Weighted cluster bounds for the t–J model on the tetrahelix at n = 2/5

Spin-½ electrons move on an infinite one-dimensional lattice, and the operators c are projected so that no site is doubly occupied. The bonds are of three types:
  α (first neighbours): j–(j+1)
  β (second neighbours): j–(j+2)
  γ (third neighbours): j–(j+3)
Each site has six bonds.

  H = Σ_bonds [−t T_ij + J(S_i·S_j − (1/4) n_i n_j)],

with T_ij = Σ_σ (c†_iσ c_jσ + h.c.), n_i = n_i↑ + n_i↓ and S_i the spin at i. Here t = −1 and J = 0.5. There are n = 2/5 electrons per site, and e is the ground-state energy per site. How well do clusters of 2 to 10 sites bound e from below?

Bounds are rounded outwards (lower ones down, upper ones up), and a tiny safety margin can shift even round values. Unless stated otherwise, gaps and percentages come from the printed numbers.

Single bonds. Sharing each site's terms equally among its bonds writes H − μ Σ n_i, with μ = −6, as a sum of two-site operators h.
  α, 1 per cell: h = T_12 + 0.5 S_1·S_2 − 0.125 n_1 n_2 + (n_1 + n_2). With N = 0 to 2 electrons the lowest levels are 0, 0 and 1.5.
  β, 1 per cell: the same h as α.
  γ, 1 per cell: the same h as α.
A cell has ⟨Σ n_i⟩ = 0.4, so e ≥ 0 + 0 + 0 − 6 × 0.4 = −2.4000.

Upper bounds come from trial states. Uncorrelated sites, filled at random, have energy −0.06. A Fermi sea with one fixed spin direction on each site (a net spin of 0.20 per site) gives e ≤ −0.7871. Matrix-product states of bond dimension 16, 40 and 100 give e ≤ −0.8122, −0.8443 and −0.8555. A gap is the distance from a lower bound to −0.8555, relative to the energy −0.06 + 0.8555 = 0.7955 gained over the uncorrelated sites.

Anderson's clusters. Averaging a ground state over the lattice's symmetries keeps its energy and gives equivalent terms equal means. So if a cluster operator h has the same total coefficient, for each type of term, as one cell of H − μ Σ n_i, then e − 0.4μ = ⟨h⟩, which is at least the lowest level λ of h over all sectors of particle number and Sᶻ. Each bound has its own best μ, and a cluster's means refer to a mixture of the lowest states of h with the right density. The table gives the lower bound on e when each total is shared equally, and when the shares are optimized.
row | sites | shape | bonds | largest sector | equal weights | optimized | gap | seconds
(a) | 0 1 3 | triangle | 1α 1β 1γ | 6 | −1.2001 | −1.2001 | 43% | <0.1
(b) | 0 1 2 3 | complete graph | 3α 2β 1γ | 12 | −1.3795 | −1.0833 | 29% | <0.1
(c) | 0 1 2 3 4 | seven triangles | 4α 3β 2γ | 30 | −1.1441 | −1.0494 | 24% | 0.2
(d) | 0 1 2 3 4 5 | ten triangles | 5α 4β 3γ | 90 | −1.1028 | −1.0200 | 21% | 0.2
(e) | 0 1 2 3 4 5 6 | 13 triangles | 6α 5β 4γ | 210 | −1.0716 | −1.0007 | 18% | 0.5
(f) | 0 1 2 3 4 5 6 7 | 16 triangles | 7α 6β 5γ | 560 | −1.0493 | −0.9807 | 16% | 1
(g) | 0 1 2 3 4 5 6 7 8 | 19 triangles | 8α 7β 6γ | 1680 | −1.0241 | −0.9600 | 13% | 3
(h) | 0 1 2 3 4 5 6 7 8 9 | 22 triangles | 9α 8β 7γ | 4200 | −1.0116 | −0.9542 | 12% | 11
With equal weights (b) loses to some smaller cluster. Optimized, (e) with 7 sites beats every equal-weight row.

Number the sites as listed, from 1. Row (b) has bonds α 12 23 34, β 13 24, γ 14. Its optimized weights, at μ = −2.59, round to
  h = 0.92(T_12 + T_34)/2 + 0.08 T_23 + (T_13 + T_24)/2 + T_14 + 0.67(S_1·S_2 + S_3·S_4)/2 − 0.17 S_2·S_3 + 0.5(S_1·S_3 + S_2·S_4)/2 + 0.5 S_1·S_4 + 0.075(n_1 n_2 + n_3 n_4)/2 − 0.2 n_2 n_3 − 0.125(n_1 n_3 + n_2 n_4)/2 − 0.125 n_1 n_4 + 1.91(n_1 + n_4)/2 + 0.68(n_2 + n_3)/2.
With 0, 1, 2, … electrons the lowest levels are about 0.00, −0.050, −0.049, −0.047, 1.69. The proved minimum gives e ≥ −0.0502 − 2.59 × 0.4 = −1.0862. A separate certificate, not shown, has less rounded coefficients, and its own minimum over all particle numbers gives −1.0833.

Row (c) has bonds α 12 23 34 45, β 13 24 35, γ 14 25. In its certificate, at μ = −2.3, h is the sum over rows of the coefficient times the average of the operators.
operators | equal share | mean at equal shares (uncertified) | optimized coefficient, rounded
T_ij on α bonds, total 1:
  T_12, T_45 | 1/2 | −0.27 | 0.51
  T_23, T_34 | 1/2 | 0.27 | 0.49
T_ij on β bonds, total 1:
  T_13, T_35 | 2/3 | −0.29 | 0.46
  T_24 | 1/3 | 0.25 | 0.54
S_i·S_j on α bonds, total 0.5:
  S_1·S_2, S_4·S_5 | 1/2 | −0.16 | 0.47
  S_2·S_3, S_3·S_4 | 1/2 | −0.01 | 0.03
n_i n_j on α bonds, total −0.125:
  n_1 n_2, n_4 n_5 | 1/2 | 0.21 | −0.075
  n_2 n_3, n_3 n_4 | 1/2 | 0.02 | −0.05
S_i·S_j on β bonds, total 0.5:
  S_1·S_3, S_3·S_5 | 2/3 | −0.01 | 0.32
  S_2·S_4 | 1/3 | −0.16 | 0.18
n_i n_j on β bonds, total −0.125:
  n_1 n_3, n_3 n_5 | 2/3 | 0.02 | 0.06
  n_2 n_4 | 1/3 | 0.21 | −0.185
n_i, total 2.3:
  n_1, n_5 | 2/5 | 0.52 | 0.8
  n_2, n_4 | 2/5 | 0.45 | 1.39
  n_3 | 1/5 | 0.07 | 0.11
The terms that leave no choice add (T_14 + T_25)/2 + 0.5(S_1·S_4 + S_2·S_5)/2 − 0.125(n_1 n_4 + n_2 n_5)/2.
The levels are about 0.00, −0.133, −0.130, −0.128, 0.36, 1.43. The proved minimum gives e ≥ −0.1327 − 2.3 × 0.4 = −1.0527. A separate certificate with less rounded coefficients gives −1.0494. Equal weights let ⟨T_24⟩ exceed ⟨T_13⟩ by 0.54, and the optimum brings both to about −0.62.

Reweighting (c) gains 0.0947, or 33% of its gap at equal weights. By the unrounded bounds of separate runs, reweighting only n_i gives 66% of that gain, only n_i n_j gives 48%, only T_ij gives 37% and only S_i·S_j gives 21%. Reweighting all but n_i gives 96%, all but n_i n_j gives over 99%, all but T_ij gives 79% and all but S_i·S_j gives 95%.

The gap 0.1939 of (c) splits among the terms of H by the difference of their uncertified means:
term | coefficient per site | mean in the bound | in the best trial state | part of the gap
T_ij on α bonds | 1 | 0.2018 | 0.0484 | −0.153
T_ij on β bonds | 1 | −0.6180 | −0.3789 | 0.239
T_ij on γ bonds | 1 | −0.6181 | −0.4293 | 0.189
S_i·S_j on α bonds | 0.5 | 0.0199 | −0.0439 | −0.032
n_i n_j on α bonds | −0.125 | 0.1493 | 0.1635 | −0.002
S_i·S_j on β bonds | 0.5 | 0.0055 | −0.0295 | −0.018
n_i n_j on β bonds | −0.125 | 0.0615 | 0.1243 | −0.008
S_i·S_j on γ bonds | 0.5 | 0.0126 | −0.0182 | −0.015
n_i n_j on γ bonds | −0.125 | 0.0611 | 0.1114 | −0.006

Result: −0.9542 ≤ e ≤ −0.8555, a gap of 12%. The lower bound comes from row (h), by a separate certificate that is not shown. The best mean-field energy found, −0.7871, is too high by 0.0684 to 0.1671.